Handy–Bessis bounds for a superconducting island with Josephson energy −3 cos φ + 2 cos 2φ + 20 cos 3φ

A superconducting island has H = 4n² + V in units of its charging energy e²/2C, with V = −3 cos φ + 2 cos 2φ + 20 cos 3φ. The phase φ has period 2π, and n = −i d/dφ counts Cooper pairs, with no cut-off. V has local minima of −22.5 at φ ≈ ±1.05; a local minimum of −15.0 at φ = π; a local maximum of 19.0 at φ = 0; local maxima of 20.6 at φ ≈ ±2.13. Bound the lowest level, E₀.

Bounds, including derived ones, are rounded outwards (lower ones down, upper ones up). Widths come from the printed numbers.

The lowest state has no node, so cₜ = ∫ψ cos tφ dφ are the moments of a positive measure. For a test function h, (H − E)h = R with
  R = −4h″ + (−3 cos φ + 2 cos 2φ + 20 cos 3φ − E)h.
At E = E₀, ∫Rψ dφ = 0. Taking h = cos tφ gives
  10cₜ₊₃ + cₜ₊₂ − 1.5cₜ₊₁ + [4t² − E]cₜ − 1.5cₜ₋₁ + cₜ₋₂ + 10cₜ₋₃ = 0
With c₀ = 1, in terms of E, c₁ and c₂,
  c₃ = 0.05E + 0.15c₁ − 0.1c₂
  c₄ = 0.15 − 0.005E − 0.515c₁ + 0.1Ec₁ − 0.84c₂
  c₅ = −0.115 + 0.008E − 0.776c₁ − 0.01Ec₁ − 1.531c₂ + 0.1Ec₂
  c₆ = (−19320 − 3631E + 100E² − 12793c₁ + 620Ec₁ + 10742c₂ − 400Ec₂)/20000
  c₇ = (−176130 + 14771E − 200E² + 453213c₁ − 139220Ec₁ + 2000E²c₁ + 995528c₂ − 13400Ec₂)/200000

Their Toeplitz matrix must be positive. Where that fails, some h has R > 0, which the integral above forbids at E₀. At E = −7.1,
  h = 1320 + 660 cos φ − 400 cos 2φ − 650 cos 3φ − 100 cos 4φ + 40 cos 5φ + 50 cos 6φ + cos 7φ
  h″ = −660 cos φ + 1600 cos 2φ + 5850 cos 3φ + 1600 cos 4φ − 1000 cos 5φ − 1800 cos 6φ − 49 cos 7φ
  R = 1482 − 1024 cos φ + 285 cos 2φ + 335 cos 3φ + 65 cos 4φ − 290 cos 5φ + 893.5 cos 6φ − 831.9 cos 7φ + 448.5 cos 8φ + 501 cos 9φ + 10 cos 10φ
R is positive, with minimum 44 at φ ≈ ±1.02. As h > 0 too, the local energy E + R/h exceeds E, and E₀ > −7.1 (Barta).
At E = −6,
  h = −242.6 − 198 cos φ + 113 cos 2φ + 130 cos 3φ + 30 cos 4φ − 12 cos 5φ − 10 cos 6φ − cos 7φ
  h″ = 198 cos φ − 452 cos 2φ − 1170 cos 3φ − 480 cos 4φ + 300 cos 5φ + 360 cos 6φ + 49 cos 7φ
  R = 254.4 − 59.7 cos φ + 32.8 cos 2φ + 83.5 cos 3φ + 36 cos 4φ − 43 cos 5φ − 150.5 cos 6φ + 101 cos 7φ − 128.5 cos 8φ − 101 cos 9φ − 10 cos 10φ
R is positive, with minimum 7.1 at φ ≈ ±1.35. Here h < 0, so the local energy E + R/h is below E, and E₀ < −6.
The table has the best bounds found as more moments are used, each with an exactly checked h. Diagonalization guides the search for E. The interval's width is relative to the first excitation energy, E₁ − E₀ ≈ 1.36.

moments up to | largest parity block | E₀ | width | seconds
harmonic 4 | 3 | [−21.64, 20.05] | 31 | 0.03
harmonic 6 | 4 | [−11.05, 1.16] | 9.0 | 0.03
harmonic 8 | 5 | [−9.79, −2.79] | 5.1 | 0.03
harmonic 10 | 6 | [−6.95, −6.11] | 0.62 | 0.04
harmonic 12 | 7 | [−6.571, −6.522] | 0.036 | 0.05
harmonic 14 | 8 | [−6.554, −6.540] | 0.010 | 0.06
harmonic 16 | 9 | [−6.54734, −6.54675] | 4.3×10⁻⁴ | 0.07
harmonic 20 | 11 | [−6.5470459, −6.5470433] | 1.9×10⁻⁶ | 0.1
harmonic 24 | 13 | [−6.54704457, −6.54704456] | 7.4×10⁻⁹ | 0.2

Perturbation theory about the free island multiplies its lowest state by 1 + h₁ + h₂ + …, with
  h₁ = (54 cos φ − 9 cos 2φ − 40 cos 3φ)/72
  h₂ = (45000 cos φ − 93420 cos 2φ − 5400 cos 3φ − 26595 cos 4φ + 3744 cos 5φ + 8000 cos 6φ)/207360
Its partial sums, of the terms as rounded, compare with the best bounds on E₀ as follows.

order | energy term | sum | (sum − nearer bound)/(E₁ − E₀)
0 and 1 | 0 | 0 | 4.8
2 | −245/36 ≈ −6.806 | −6.806 | −0.19
3 | −199/192 ≈ −1.036 | −7.842 | −0.95
4 | ≈ 0.637 | −7.205 | −0.48
5 | ≈ 0.898 | −6.307 | 0.18
6 | ≈ 0.634 | −5.673 | 0.64

Let E* be the lowest level for V = −3 cos φ + cos 2φ + 20 cos 3φ. With test functions h,
  R = −4h″ + (−3 cos φ + cos 2φ + 20 cos 3φ − E)h
  10cₜ₊₃ + 0.5cₜ₊₂ − 1.5cₜ₊₁ + [4t² − E]cₜ − 1.5cₜ₋₁ + 0.5cₜ₋₂ + 10cₜ₋₃ = 0
  c₃ = 0.05E + 0.15c₁ − 0.05c₂
  c₄ = (60 − E − 183c₁ + 40Ec₁ − 339c₂)/400
  c₅ = (−460 + 61E − 6437c₁ − 40Ec₁ − 12521c₂ + 800Ec₂)/8000
At E = −6.8,
  h = 1030 + 450 cos φ − 240 cos 2φ − 500 cos 3φ − 70 cos 4φ + 20 cos 5φ + 40 cos 6φ + cos 7φ
  h″ = −450 cos φ + 960 cos 2φ + 4500 cos 3φ + 1120 cos 4φ − 500 cos 5φ − 1440 cos 6φ − 49 cos 7φ
  R = 1209 − 995 cos φ + 298 cos 2φ + 300 cos 3φ + 174 cos 4φ − 468.5 cos 5φ + 965.5 cos 6φ − 547.2 cos 7φ + 218.5 cos 8φ + 400.5 cos 9φ + 10 cos 10φ
R is positive, with minimum 17 at φ ≈ ±0.408. Also h > 0, so E* > −6.8.
At E = −5.7,
  h = −266 − 220 cos φ + 110 cos 2φ + 140 cos 3φ + 34 cos 4φ − 11 cos 5φ − 10 cos 6φ − cos 7φ
  h″ = 220 cos φ − 440 cos 2φ − 1260 cos 3φ − 544 cos 4φ + 275 cos 5φ + 360 cos 6φ + 49 cos 7φ
  R = 268.8 − 101 cos φ − 52 cos 2φ + 86.5 cos 3φ + 16.3 cos 4φ − 29.2 cos 5φ − 62 cos 6φ + 147.8 cos 7φ − 113.5 cos 8φ − 100.5 cos 9φ − 10 cos 10φ
R is positive, with minimum 13 at φ ≈ ±1.37. Here h < 0, so the local energy E + R/h is below E, and E* < −5.7.
Moments up to harmonic 24 put E* in [−6.25332445, −6.25332444], and E* − E₀ in [0.29372011, 0.29372013].